Bose–Bose mixture on the diamond lattice at filling 3/4 + 1/4

Each site of the infinite diamond lattice holds any number of bosons a and b, with n = n_a + n_b. A site has 4 neighbours.
H = −Σ_⟨ij⟩ K_ij + Σ u_i, with K_ij = a_i†a_j + b_i†b_j + h.c. and u = (5/2)n_a(n_a − 1) + (5/2)n_b(n_b − 1) + (5/2)n_a n_b.
Bound e, the lowest energy per site at mean density ⟨n_a⟩ = 3/4 and ⟨n_b⟩ = 1/4.

Bounds and percentage ranges are rounded outwards (lower ends down, upper ends up), and the tail's coefficients down. Gaps and other percentages come from the printed numbers.

Anderson's bound writes H as a sum of overlapping cluster Hamiltonians h, each at least its lowest level. A chemical potential handles the density: replacing u by v = u + 0.65n_a + 1.62n_b shifts e by 0.8925. Each h conserves N = Σ n, so small N can be diagonalized (levels at or near the minimum are rounded down, to certified floors). For the tail of large N, h is bounded by a sum of one-site floors, since ±K_ij ≤ n_i + n_j, and minimizing over the composition gives u ≥ (15/8)n² − (5/2)n. Of the coefficients of n_a and n_b, the lower is used for n.
A bond has h = −K₁₂ + ¼(v₁ + v₂). On |a, a⟩, |a², 0⟩ (symmetrized) it is [0.325, −2; −2, 1.575]. For N = 0…5 the lowest levels, with their (N_a, N_b), are 0, −0.838 (1, 0), −1.1454 (2, 0), −1.1447 (2, 1), −0.593 (2, 2), 0.318 (3, 2). For whole n the floor is 0.46875n² − 1.4625n ≥ n − 3.16875 on each end, so h ≥ N − 6.3375, which is at least −0.3375 from N = 6 on. So e ≥ −0.8925 + 2 × (−1.1454) ≥ −3.184.

For the star of bonds around a site, let h be 0.58u + 0.35n_a + 0.82n_b at the centre, plus the mean of 0.42u + 0.81n_a + 1.04n_b − 2K over its 4 neighbours. For N = 0…8 the lowest levels, with their (N_a, N_b), are 0, −0.726 (1, 0), −1.109 (2, 0), −1.326 (2, 1), −1.4595 (3, 1), −1.4599 (3, 2), −1.39 (4, 2), −1.2 (4, 3), −0.934 (5, 3), and none is below −0.559 from there to N = 14. For whole n the floor is 1.0875n² − 3.1n ≥ 0.7n − 3.25 on the centre and 0.19687n² − 0.56n ≥ 0.7n − 2.00817 on each of 4 tips, so h ≥ 0.7N − 11.283, which is at least −0.783 from N = 15 on. The stars add up to H with u replaced by u + 1.16n_a + 1.86n_b, so e ≥ −1.335 − 1.4599 ≥ −2.795.

Trial states bound e from above. The best Gutzwiller product of one-site states that was found has probabilities P(0), P(1), … ≈ 0.264, 0.504, 0.202, 0.028, 0.002, <0.001, … with |⟨a⟩| = 0.82 and |⟨b⟩| = 0.49. From its unrounded amplitudes, on-site energy 1.133 and hopping −3.66 give e ≤ −2.527. Products of clusters of 2 sites, holding 1/4 of the bonds, give −2.540.

In the table, a cluster's bonds first have equal weights within a class, each with its share of its ends. Then each u, n_a, n_b and bond gets its own weight. The chemical potential is optimized for every entry. Sectors up to the listed N are certified one by one, on symmetric states, which hold the lowest level by Perron–Frobenius. Gaps from the reweighted bounds to −2.540 are relative to T = 3.66, the size of the hopping energy in the cluster product.
clusters | sites | N ≤ | states in the largest sector | e ≥ (equal) | e ≥ (reweighted) | gap | seconds
bonds | 2 | 18 | 50 | −3.183 | −3.183 | 18% | 0.6
pairs of adjacent bonds | 3 | 10 | 225 | −2.985 | −2.977 | 12% | 0.9
stars | 5 | 15 | 8579 | −2.800 | −2.794 | 6.9% | 10

Once averaged over the lattice's symmetries, a state has the same ⟨n⟩, ⟨u⟩ and ⟨K⟩ throughout each class, and reweighting exploits that. The optimum of the equally weighted stars has these uncertified averages:
part | averages | its best share of the class's u or K
α: 1 site of degree 4 | ⟨n⟩ = 1.00, ⟨u⟩ = 1.004 | 0.58
β: 4 sites of degree 1 | ⟨n⟩ = 1.00, ⟨u⟩ = 0.906 | 0.42
4 bonds α–β | ⟨K⟩ = 1.88 | 1.00
After reweighting, ⟨u⟩ = 0.962 on sites and ⟨K⟩ = 1.88 on bonds. Leaving the weights of n or of u unoptimized gives −2.797 or −2.799. With all weights free, also making equivalent sites agree on every P(n) up to n = 4 adds nothing visible. At the reweighted optimum (−2.794) the 5-site cluster has N = 5, and P(n) ≈ 0.243, 0.534, 0.202, 0.020, 0.001, <0.001, … on a site of degree 4, against 0.262, 0.507, 0.202, 0.027, 0.002, <0.001, … in the cluster product. Thus −2.794 ≤ e ≤ −2.540, and the Gutzwiller bound is too high by 0.35% to 7.3% of T.

With the hopping scaled by s, using reweighted pairs of adjacent bonds:
s | e ≥ | Gutzwiller e ≤
1/4 | −0.356 | −0.128
1/2 | −1.135 | −0.795
3/4 | −2.035 | −1.630
5/4 | −3.940 | −3.454
3/2 | −4.913 | −4.400
2 | −6.878 | −6.323
As e is concave in s, the true hopping energy at s = 1 is at least (−6.878 + 2.54)/1 = −4.338 and at most (−2.54 + 0.356)/0.75 = −2.912.